Bounds on the spin states of a ligand-centred triangle of three spin-1/2 ions, with an extra electron

The cluster has five orbitals and eight electrons, with model parameters in eV:
- ions A, B and C: orbital d₁ at ε = −5; U = 8
- ligand L: orbitals x and y at ε = 0; no interaction
Each atom has Σ εᵢnᵢ + U Σ nᵢ↑nᵢ↓. The hopping −t Σσ (c†ᵢσ cⱼσ + h.c.) has t = 0.6 for A(d₁)–L(x); t = −0.3 for B(d₁)–L(x) and C(d₁)–L(x); t = 0.52 for B(d₁)–L(y); t = −0.52 for C(d₁)–L(y).

E(S) is this finite model's lowest energy with total spin S, measured from −12 eV, the rounded minimum without hopping. Which spin is lowest, and how much of the Hilbert space does a proof need?

Bounds are rounded outwards (lower ones down, upper ones up, after a tiny safety margin that can shift even round values). Unless stated otherwise, differences and percentages come from the printed numbers, and those marked ≤ are rounded up.

Write n(s) for an atom with n electrons and spin s. The atomic multiplets used below are
- A, B and C: 0(0) at 0; 1(1/2) at −5; 2(0) at −2
- L: 0 for any filling

Sort the states of spin S into classes by the multiplet on each atom, merging classes that differ by a symmetry of the bond pattern. If a state's parts have lengths xₖ, then ⟨H⟩ ≥ Σ fₖxₖ² − 2Σ τₖₗxₖxₗ, where fₖ is class k's atomic energy and τₖₗ, for l < k, is the norm of the hopping between two classes. So this comparison matrix's lowest eigenvalue bounds E(S) from below. The matrix has four classes for S = 0 and three classes for S = 1.

class | A B C L | f | τ to earlier rows, S = 0 | τ to earlier rows, S = 1 | x² at the bound, S = 1 | true weight
1 | 2(0) 1(1/2) 1(1/2) 4(0) | 0 | – | – | 0.900 | 0.900
2 | 2(0) 2(0) 1(1/2) 3(1/2) | 3 | 0.949 to 1 | 1.04 to 1 | 0.097 | 0.097
3 | 2(0) 2(0) 2(0) 2(0) | 6 | 1.04 to 2 | no such state | – | –
4 | 2(0) 2(0) 2(0) 2(1) | 6 | no such state | 1.04 to 2 | 0.003 | 0.003
5 | 2(0) 2(0) 0(0) 4(0) | 8 | 0.849 to 2 | no such state | – | –

With their entries unrounded, the matrices' lowest eigenvalues are at least −0.2966 and −0.3409. Next, keep all states below a cut in f. Alone they give an upper bound. Keeping their coupling to the rest, whose own block is replaced by floors from its comparison matrix, gives a lower bound. For S = 1 the cuts keep 3 and 9 of 10 states. The last row is a verified diagonalization, and the others took 0.04 s in all.

method | E(0) | E(1)
classes by charge alone | ≥ −0.297 | ≥ −0.341
classes by multiplet | ≥ −0.297 | ≥ −0.341
cut at 1 eV | [−0.297, 0.001] | [−0.341, 0.001]
cut at 6 eV | [−0.288, −0.275] | [−0.341, −0.325]
all states | [−0.2871, −0.2870] | [−0.3409, −0.3408]

For S = 1 the multiplet bound is tight to 10⁻⁶ eV before rounding. The ground state is a triplet, and the singlet is 53.7 to 53.9 meV higher. Given its upper bound, the rows down to classes by charge alone already exclude the other spin shown.

With every hopping scaled, the bound by multiplet and a numerical eigenvector give these brackets.

factor | E(0) | E(1) | width/|E(1)|
0.25 | [−0.01876, −0.01870] | [−0.02244, −0.02243] | ≤0.05%
0.5 | [−0.07487, −0.07417] | [−0.08876, −0.08875] | ≤0.02%
1.5 | [−0.654, −0.615] | [−0.72339, −0.72338] | ≤0.01%
2 | [−1.126, −1.035] | [−1.20077, −1.20076] | ≤0.01%